Lower bounds from spin-reflection positivity for an acyclic C₁₂H₁₄ non-Kekulé diradical in the Pariser–Parr–Pople model

The molecule is C₁₂H₁₄, with the SMILES [CH2]C(=C)C([CH2])=CC=CC(=C)C=C. Its 12 carbons, numbered in that order, have one π orbital each, and the 11 bonds are 1–2–3, 4–5, 6–7–8–9–10, 11–12, 2–4, 4–6 and 9–11. The Hamiltonian is H = −t Σ hᵢⱼ + U Σ nᵢ↑nᵢ↓ + Σ Vᵢⱼ(nᵢ − 1)(nⱼ − 1), where hᵢⱼ = Σσ (c†ᵢσ cⱼσ + h.c.) hops along a bond. Here t = 2.4 eV and U = 8 eV. The geometry is idealized as flat, with bonds of 1.4 Å and 120° angles; 1–2–4–6, 2–4–6–7, 4–6–7–8, 6–7–8–9, 7–8–9–11 and 8–9–11–12 are trans. The last sum has each pair of atoms once. At r Å apart, Vᵢⱼ is the screened form U/(2√(1 + 0.6117r²)) rounded to 0.01 eV, which at the shortest distances gives 2.70 eV at 1.40 Å, 1.87 eV at 2.42 Å and 1.66 eV at 2.80 Å.

E(M) is the lowest energy of this finite lattice model with 12 π electrons and Sᶻ = M, that is, with total spin at least M. We certify these energies and the spin gap.

Bounds are rounded outwards (lower ones down, upper ones up), unless marked ≈. Differences and percentages come from the printed numbers, and errors marked < are rounded up.

Atoms 1, 3, 4, 7, 9 and 12 form one sublattice, against six in the other, and we start from half the difference, M = 0. Exchange particles and holes for the down spins, with a sign on one sublattice. A state becomes a 924×924 matrix W, indexed by the occupations a of six up electrons and b of six down holes. H acts as L(W) = TW + WT + D∘W, where T is the spinless hopping, ∘ multiplies entries, and D(a, b) = ½Σᵢⱼ Vᵢⱼ(aᵢ − bᵢ)(aⱼ − bⱼ) with Vᵢᵢ = 8 eV. Moving one electron from atom 1 to 2 costs D = 8 − 2.7 = 5.3 eV. The matrix V has no eigenvalue below 4.65 eV, so the cross term −a·Vb is minus a Gram matrix.

Replacing a Hermitian W by |W| can't raise that term and changes no other, so some lowest state has W₀ ⪰ 0 (Lieb). If W ≻ 0 and L(W) ⪰ eW, then E(0) tr(W₀W) = tr(W₀L(W)) ≥ e tr(W₀W). This matrix form of Barta's bound needs only 924×924 factorizations for 853,776 amplitudes. The Hückel levels are ±5.062, ±4.592, ±3.180, ±2.111, ±1.443 and 0 (twice) eV. W = 1 has L(W) = 2T, so the lowest six give e ≈ 2×(−16.388) = −32.776 eV. The best determinant found gives −18.63761 eV and a converged Lanczos vector −20.59224 eV. Errors below are measured from the latter, as shares of the correlation energy between the two, 1.95463 eV.

The matrix exp(−βT) is a projected spin-density-wave state, and multiplying its entries by exp(−gD), a Jastrow factor, keeps it positive (β and g are in 1/eV). With tr W² = 1 and δ = 10⁻⁷ added to the diagonal, the largest e and the Rayleigh quotient bracket E(0) (a dash is below −100):

β | g = 0 | g = 0.02 | g = 0.05 | g = 0.07 | g = 0.1
0.2 | [−23.2, −16.8] | [−23.7, −16.1] | [−24.5, −15.0] | [−25.0, −14.1] | [−25.8, −12.7]
0.4 | [–, −19.1] | [−56, −19.4] | [−22.0, −19.3] | [−22.1, −19.0] | [−23.0, −18.1]
0.5 | [–, −19.0] | [−85, −19.5] | [−26.4, −19.91] | [−21.58, −19.80] | [−22.3, −19.1]
1 | [–, −17.9] | [–, −18.9] | [−54, −19.94] | [−39, −20.26] | [−28.6, −20.23]
2 | [–, −17.3] | [–, −18.4] | [−78, −19.5] | [−62, −20.00] | [−49, −20.14]
5 | [–, −17.2] | [–, −18.3] | [–, −19.4] | [−90, −19.92] | [−72, −20.08]

The best lower bound here, at β = 0.5 and g = 0.07, errs by 51%, and the best upper bound, at β = 1 and g = 0.07, by 17%. The latter state's own lower bound is worse than that of W = 1. Lanczos vectors grown from W = 1 needn't be positive, so δ is tuned for their lower bounds.

steps | least eigenvalue of W | δ | E(0) ≥ | error | E(0) ≤ | error
4 | −0.03 | 0.1 | −26.26 | 290% | −16.869 | 190%
8 | −0.007 | 0.03 | −22.77 | 111% | −20.130 | 24%
12 | −0.007 | 0.1 | −25.74 | 263% | −20.531 | 3.1%
16 | −7×10⁻⁴ | 0.01 | −24.66 | 208% | −20.5869 | 0.27%
24 | −6×10⁻⁵ | 0.001 | −22.18 | 81% | −20.59217 | 0.0036%
32 | −10⁻⁵ | 10⁻⁴ | −20.97 | 19% | −20.59224 | <0.0006%

After 99 Lanczos steps, W's eigenvalues begin 0.604, 0.600, 0.180, 0.179 and 0.157, and six of the 924 are below 10⁻⁷. With δ = 10⁻⁹ it proves −20.59226 ≤ E(0) ≤ −20.59224 eV, in 13 s. Other sectors go the same way.

M | size of W | free electrons | E(M) ≥ | E(M) ≤ | E(M) − E(M − 1)
0 | 924 | −32.776 | −20.5923 | −20.5922 | –
1 | 792 | −32.776 | −20.5115 | −20.5114 | [0.0807, 0.0809]
2 | 495 | −29.890 | −18.6456 | −18.6455 | [1.8658, 1.8660]
3 | 220 | −25.668 | −16.1468 | −16.1467 | [2.4987, 2.4989]
4 | 66 | −19.308 | −12.1685 | −12.1684 | [3.9782, 3.9784]
5 | 12 | −10.124 | −6.2924 | −6.2923 | [5.8760, 5.8762]
6 | 1 | 0.000 | 0.0000 | 0.0000 | [6.2923, 6.2924]

So the ground state is a singlet, and the lowest state of higher spin is 0.0807 to 0.0809 eV above it, against 0.000 eV for free electrons.